A four-state model of the number of promoted electrons in BeH₂⁺, bounded by hand

BeH₂⁺ is linear, in the order H–Be–H along z. It has Be–H = 1.46 Å. Take the Coulomb Hamiltonian Ĥ of 3 electrons in all 23 cc-pVDZ orbitals outside a frozen core of 2 electrons, where Hartree–Fock (ROHF) fills 2σg² 1σu¹. A is the number of promoted electrons, the total occupation of the orbitals that ROHF leaves empty.

Keep only the ROHF determinant Φ and the normalized parts 2σg → 3σg of ĤΦ, 2σg → 5σg of ĤΦ and 2σg² → 1πu² of ĤΦ. In that order, rounding defines a finite model. With rows separated by semicolons, the energy above Φ's, in 0.01 Eh, is
H = [0, 9, 9, 5; 9, 59, −4, 0; 9, −4, 101, 0; 5, 0, 0, 75],
and A = 0.1B, with
B = [0, 0, 0, 0; 0, 10, 0, 0; 0, 0, 10, 0; 0, 0, 0, 20].
Enclose ⟨B⟩ in the lowest eigenvector ψ of H, whose eigenvalue is E₀. Bounds are rounded outwards.

The bounds on s² and 2sΔ, and the second proof's energy U, are rounded up before they are used. Widths and the percentage come from the printed numbers.

Without its first row and column, H has Gershgorin discs that start at 59 − 4 = 55, 101 − 4 = 97 and 75. By interlacing, its second eigenvalue is at least β = 55. The discs of B give 0 ≤ B ≤ 20. A trial vector with mean energy U and variance σ² is within an angle of ψ whose sine s obeys s² ≤ σ²/(σ² + (β − U)²). If B has mean b and variance Δ² in it, splitting ψ along and across it gives b − 2sΔ − s²(b − 0) ≤ ⟨B⟩ ≤ b + 2sΔ + s²(20 − b).

Φ itself has U = b = 0, σ² = 9² + 9² + 5² = 187 and Δ² = 0. So s² ≤ 187/(187 + 55²) ≈ 0.0583, 2sΔ ≤ 0, and ⟨B⟩ lies in [0.0, 1.2].

First-order perturbation theory gives (1, −9/59, −9/101, −5/75), and 20 times that rounds to v = (20, −3, −2, −1). Then v·v = 414, Hv = (−50, 11, −10, 25) and Bv = (0, −30, −20, −20), so U = −1038/414 ≈ −2.50725, σ² = 3346/414 − U² ≈ 1.7958, b = 150/414 ≈ 0.362 and Δ² = 1700/414 − b² ≈ 3.975. So s² ≤ 1.7958/(1.7958 + 57.507²) ≈ 0.000543, 2sΔ ≤ 0.0930, and ⟨B⟩ lies in [0.26, 0.47].

Correcting each entry but the first by its residual over H_ii − U gives (20, −3 − 3.5/61.5, −2 + 15/103.5, −1 − 22.5/77.5), and 5 times that rounds to v = (100, −15, −9, −6). Then v·v = 10342, Hv = (−246, 51, 51, 50) and Bv = (0, −150, −90, −120), so U = −26124/10342 ≈ −2.526010, σ² = 68218/10342 − U² ≈ 0.21548, b = 3780/10342 ≈ 0.365 and Δ² = 45000/10342 − b² ≈ 4.218. So s² ≤ 0.21548/(0.21548 + 57.526²) ≈ 6.52×10⁻⁵, 2sΔ ≤ 0.0332, and ⟨B⟩ lies in [0.332, 0.400].

A second proof needs no gap. If H + λB − L is positive, its mean in ψ gives λ⟨B⟩ ≥ L − E₀ ≥ L − U, with U = −2.526 from the last v. Each L is just under the lowest eigenvalue of H + λB, found numerically, at the best of 12 round λ of each sign. For λ = 0.2 and L = −2.4536 that matrix is [2.4536, 9, 9, 5; 9, 63.4536, −4, 0; 9, −4, 105.4536, 0; 5, 0, 0, 81.4536]. Eliminating from the last row up, exactly but shown rounded, leaves [2.14668, 9, 9; 9, 63.4536, −4; 9, −4, 105.4536], then [1.37857, 9.34138; 9.34138, 63.30187], and finally 1.37857 − 9.34138²/63.30187 ≈ 7×10⁻⁵. All pivots are positive, so ⟨B⟩ ≥ (−2.4536 + 2.526)/0.2 = 0.362.

For λ = −0.2 and L = −2.6087 that matrix is [2.6087, 9, 9, 5; 9, 59.6087, −4, 0; 9, −4, 101.6087, 0; 5, 0, 0, 73.6087]. Eliminating from the last row up, exactly but shown rounded, leaves [2.26907, 9, 9; 9, 59.6087, −4; 9, −4, 101.6087], then [1.47189, 9.3543; 9.3543, 59.45123], and finally 1.47189 − 9.3543²/59.45123 ≈ 5×10⁻⁵. All pivots are positive, so ⟨B⟩ ≤ (−2.6087 + 2.526)/(−0.2) = 0.4135.

The second proof's interval is 1.3 times narrower than the first proof's best. Together they put ⟨B⟩ in [0.362, 0.4], and this model's ⟨A⟩ in [0.0362, 0.04]. Diagonalization (uncertified) gives E₀ = −2.5286, a second eigenvalue of 60.1 against β = 55, and ⟨B⟩ = 0.387, of whose size the width is 9.8%. With all ²B₁u states of these orbitals, ⟨A⟩ would be 0.09; the bounds cover neither the truncation nor the rounding.